Ground state of 4 logarithmic charges on the interval (−1, 2) beside 3 fixed charges

4 classical unit charges move on the interval (−1, 2), with the pair energy −ln|x − x′|. Each also has the energy U(x) = −(3/2) ln|x + 1| − 5 ln|x| − 5 ln|x − 2|, from a charge 3/2 fixed at −1, a charge 5 fixed at 0 and a charge 5 fixed at 2. Find the lowest energy E₀, and how many charges lie on each side of 0.

Bounds, including the cost of any other n, are rounded outwards (lower ones down, upper ones up). Gaps come from the printed bounds.

With the order fixed, and the number n of charges left of 0, every term is convex, so the energy lies above its tangent plane and a stationary point is that sector's minimum. Following Stieltjes, let y = Π(x − x_i). The force on x_i from the other mobile charges is y″/(2y′), and must equal U′ = −(3/2)/(x + 1) − 5/x − 5/(x − 2). So (x³ − x² − 2x)y″ + (23x² − 6x − 20)y′ vanishes at all 4 zeros of y, and is a multiple of y. The leading power fixes the factor as 104x + λ, with λ still free.

Moving 104xy to the left leaves a tridiagonal eigenvalue problem for λ:
1 ↦ −104x
x ↦ −81x² − 6x − 20
x² ↦ −56x³ − 14x² − 44x
x³ ↦ −29x⁴ − 24x³ − 72x²
x⁴ ↦ −36x⁴ − 104x³
The leading minors of λ minus this matrix, by the three-term recursion, are
λ
λ² + 6λ − 2080
λ³ + 20λ² − 5560λ − 29120
λ⁴ + 44λ³ − 9112λ² − 186752λ + 7687680
λ⁵ + 80λ⁴ − 10544λ³ − 575104λ² + 17733568λ + 364582400

The last has 5 real roots. Each gives a y with a different n, as isolating its zeros in interval arithmetic shows, so every sector is covered. Σx and E use the unrounded zeros.
λ | Σx | zeros | n | E, at least
−119.335 | −2.874 | −0.931, −0.818, −0.661, −0.464 | 4 | 5.2018
−66.337 | −1.046 | −0.915, −0.773, −0.569, 1.211 | 3 | −1.8069
−15.298 | 0.714 | −0.889, −0.696, 0.947, 1.353 | 2 | −4.465508
35.031 | 2.449 | −0.839, 0.745, 1.103, 1.44 | 1 | −2.8915
85.938 | 4.205 | 0.589, 0.903, 1.209, 1.504 | 0 | 3.0748
Each sector attains its E, so −4.465508 ≤ E₀ ≤ −4.465507, with n = 2. Any other n costs at least 1.5 more. For n = 2, y ≈ x⁴ − 0.7139x³ − 1.746x² + 0.6066x + 0.7930.

Cluster bounds, for comparison. Averaging over all subsets of m charges, E is 12/(m(m − 1)) times the mean energy of a subset in the weaker field tU, with t = (m − 1)/3. The same equation gives a subset's minimum. The last column is the gap per pair, relative to the unit coupling.
m | t | best positions | minimum | factor | lower bound | gap
2 | 1/3 | −0.837, 1.206 | −1.57210 | 6 | −9.433 | 83%
3 | 2/3 | −0.838, 0.871, 1.371 | −2.64326 | 2 | −5.287 | 14%